Josephson array at offset charge 1/5 on the hexagonal diamond lattice: moment bootstrap

On the infinite hexagonal diamond lattice (puckered honeycomb layers, joined by axial bonds), each site has a phase θ and an integer charge n = −i∂/∂θ. A site has 3 layer bonds and 1 axial bond. With ν = n − 1/5 and θ_ij = θ_i − θ_j,
H = ½ Σ ν_i² − (1/3) Σ_layer cos θ_ij − (1/3) Σ_axial cos θ_ij.
Bound the ground-state energy per site, e.

Bounds and proved ranges are rounded outwards (lower ends down, upper ends up). Gaps come from the rounded bounds.

A first lower bound is an uncertainty relation. Let C + iS = (1/3) Σ_layer exp i(θ − θ_j) + (1/3) exp i(θ − θ_axial) around a site, so that C² + S² ≤ 16/9. For A = ν − i(1/2)S, A†A ≥ 0 reads ν² ≥ ½C − ¼S². A site's energy is at least ½ν² − ½C ≥ (1/8)C² − ¼C − 2/9, so e ≥ −25/72. Using instead ν² ≥ 0.04 and C ≤ 4/3 gives −97/150.

Trial states give the upper bounds −0.1581 from a mean-field product with ⟨n⟩ = 0.19 and |⟨exp iθ⟩| = 0.74; −0.1641 from a product of clusters of 4 sites.

The bootstrap works with the moments of a large periodic lattice's ground state, which stays a ground state when averaged over the space group, complex conjugation and the global phase. Let 1 be a neighbour of site 0 across a layer bond and 2 be a neighbour across an axial bond, with a prime for another such neighbour, and average over the choices. Products are Weyl-ordered. Then
e = ½⟨ν²⟩ − ½⟨cos(θ₀ − θ₁)⟩ − (1/6)⟨cos(θ₀ − θ₂)⟩.
Minimizing this under constraints that the ground state obeys gives a lower bound. For any operators O, the matrix ⟨O†O′⟩ is positive (positivity), and ⟨[H, O]⟩ = 0 (stationarity). As no O can lower the energy, the matrix G(O, O′) = ½⟨O†[H, O′] + O′†[H, O]⟩ is positive too (stability). For example,
⟨[H, ν₀ exp i(θ₀ − θ₁)]⟩ = −1/6 − (1/3)⟨cos(θ₁ − θ₁′)⟩ − (1/6)⟨cos(θ₁ − θ₂)⟩ − ⟨ν₀ν₁ cos(θ₀ − θ₁)⟩ + ⟨ν₀² cos(θ₀ − θ₁)⟩ + (1/6)⟨cos(2θ₀ − 2θ₁)⟩ + (1/3)⟨cos(2θ₀ − θ₁ − θ₁′)⟩ + (1/6)⟨cos(2θ₀ − θ₁ − θ₂)⟩ = 0
⟨[H, ν₀ exp i(θ₀ − θ₂)]⟩ = −1/6 − ½⟨cos(θ₁ − θ₂)⟩ − ⟨ν₀ν₂ cos(θ₀ − θ₂)⟩ + ⟨ν₀² cos(θ₀ − θ₂)⟩ + (1/6)⟨cos(2θ₀ − 2θ₂)⟩ + ½⟨cos(2θ₀ − θ₁ − θ₂)⟩ = 0
G(exp(iθ), exp(iθ)) = 1/2 + ⟨ν⟩
G(exp(−iθ), exp(−iθ)) = 1/2 − ⟨ν⟩
G(exp i(θ₀ − θ₁), exp i(θ₀ − θ₁)) = 1

The first rung is positivity for the operators 1, ν₀, and ν_j and exp ±iθ_0j for the 4 neighbours j of site 0. Later rungs add stationarity and stability, which grow with the moments in use, and these groups of operators (not counting any that the first rung has):
phases (17 operators): exp iθ within two steps
far (36 operators): ν and exp iθ_ij on bonds with an end within one step
two-step (36 operators): exp iθ_ik for two-step paths ijk that contain site 0
doubles (44 operators): exp 2iθ_ij on bonds at site 0, and exp ±i(θ_ji + θ_jk) for paths ijk that contain site 0
kicks (52 operators): exp iθ_i times 1, ν_i, ν_j or exp iθ_ij, and adjoints, on the same bonds
currents (16 operators): ν_i exp ±iθ_ij there
integers: ⟨O†N(N − 1)O′⟩ is positive for phase factors O, as N = n₀ or n₀ + n_j is a whole number
Each dual certificate is checked in interval arithmetic. Its residual is controlled by a priori bounds from ⟨ν²⟩ ≤ 1.4, which holds because e is at most the energy of n = 0.

Each row keeps the earlier constraints. Where there was a choice, the first column shows the gap that each candidate would leave, and the best was taken. Gaps to −0.1641 are relative to the best trial state's gain over the state n = 0, which is 0.02 + 0.1641 = 0.1841.
gap if added | added | moments | largest matrix | e ≥ | gap | seconds (other candidates excluded)
– | first rung | 19 | 14 | −0.2885 | 68% | 0.02
phases 68%, far 59%, two-step 52%, doubles 42%, kicks 36%, currents 36%, integers 68%, stationarity 68%, stability 68% | kicks | 67 | 26 | −0.2304 | 36% | 0.05
phases 36%, far 33%, two-step 34%, doubles 36%, currents 36%, integers 36%, stationarity 35%, stability 36% | far | 133 | 50 | −0.2248 | 33% | 0.07
phases 33%, two-step 31%, doubles 33%, currents 28%, integers 33%, stationarity 31%, stability 33% | currents | 186 | 66 | −0.2160 | 28% | 0.2
phases 28%, two-step 25%, doubles 24%, integers 27%, stationarity 24%, stability 28% | doubles | 433 | 110 | −0.2081 | 24% | 0.5
phases 24%, two-step 21%, integers 24%, stationarity 23%, stability 24% | two-step | 680 | 146 | −0.2028 | 21% | 1
phases 21%, integers 21%, stationarity 21%, stability 21% | stationarity | 680 | 146 | −0.2022 | 21% | 2
phases 21%, integers 20%, stability 21% | integers | 829 | 146 | −0.2018 | 20% | 2
phases 20%, stability 20% | phases | 829 | 146 | −0.2018 | 20% | 2
– | stability | 910 | 146 | −0.2018 | 20% | 3
The last rung has 61 stationarity equations. Its gap is 26% without currents, 24% without far, 22% without two-step, 21% without doubles, 21% without stationarity, 21% without integers and still 20% without any one of phases, kicks or stability.

Some optimal moments of the first and last rungs follow. They are uncertified, and quantities at an optimum use their unrounded values. Extremizing a moment on the last rung, with the energy held below the best trial state's, proves a range for it. A dash marks a first-rung moment that isn't in e.
moment | first rung | last rung | proved range
⟨ν⟩ | – | −0.02 | −0.18 to 0.19
⟨ν²⟩ | 0.25 | 0.37 | 0.27 to 0.53
⟨cos(θ₀ − θ₁)⟩ | 0.62 | 0.58 | 0.43 to 0.65
⟨cos(θ₀ − θ₂)⟩ | 0.62 | 0.58 | 0.30 to 0.67
⟨ν₀ν₁⟩ | – | −0.07 | −0.18 to 0.03
⟨cos(2θ₀ − 2θ₁)⟩ | – | 0.11 | 0.003 to 0.17
The mean charge ⟨n⟩ = ⟨ν⟩ + 1/5 is strictly between 0 and 1, which excludes a Mott insulator of integer filling. In all, −0.2018 ≤ e ≤ −0.1641. Fitted to the last rung's moments, the operator A ≈ ν₀ + 0.018 − 0.33i Σ_layer sin θ_0j − 0.33i Σ_axial sin θ_0j + 0.045i Σ_layer sin 2θ_0j + 0.045i Σ_axial sin 2θ_0j has ⟨A†A⟩ = 0.0094 before rounding, against 0.37 for its first term alone, so its square is a nearly tight constraint.

With kicks, far, currents, doubles and two-step added, at other Josephson couplings:
factor | e ≥ | trial state's e | ⟨ν⟩
1/4 | −0.009 | 0.014 | −0.21 to 0.21
1/2 | −0.046 | −0.007 | −0.28 to 0.28
2 | −0.633 | −0.592 | −0.29 to 0.29
4 | −1.639 | −1.584 | −0.33 to 0.33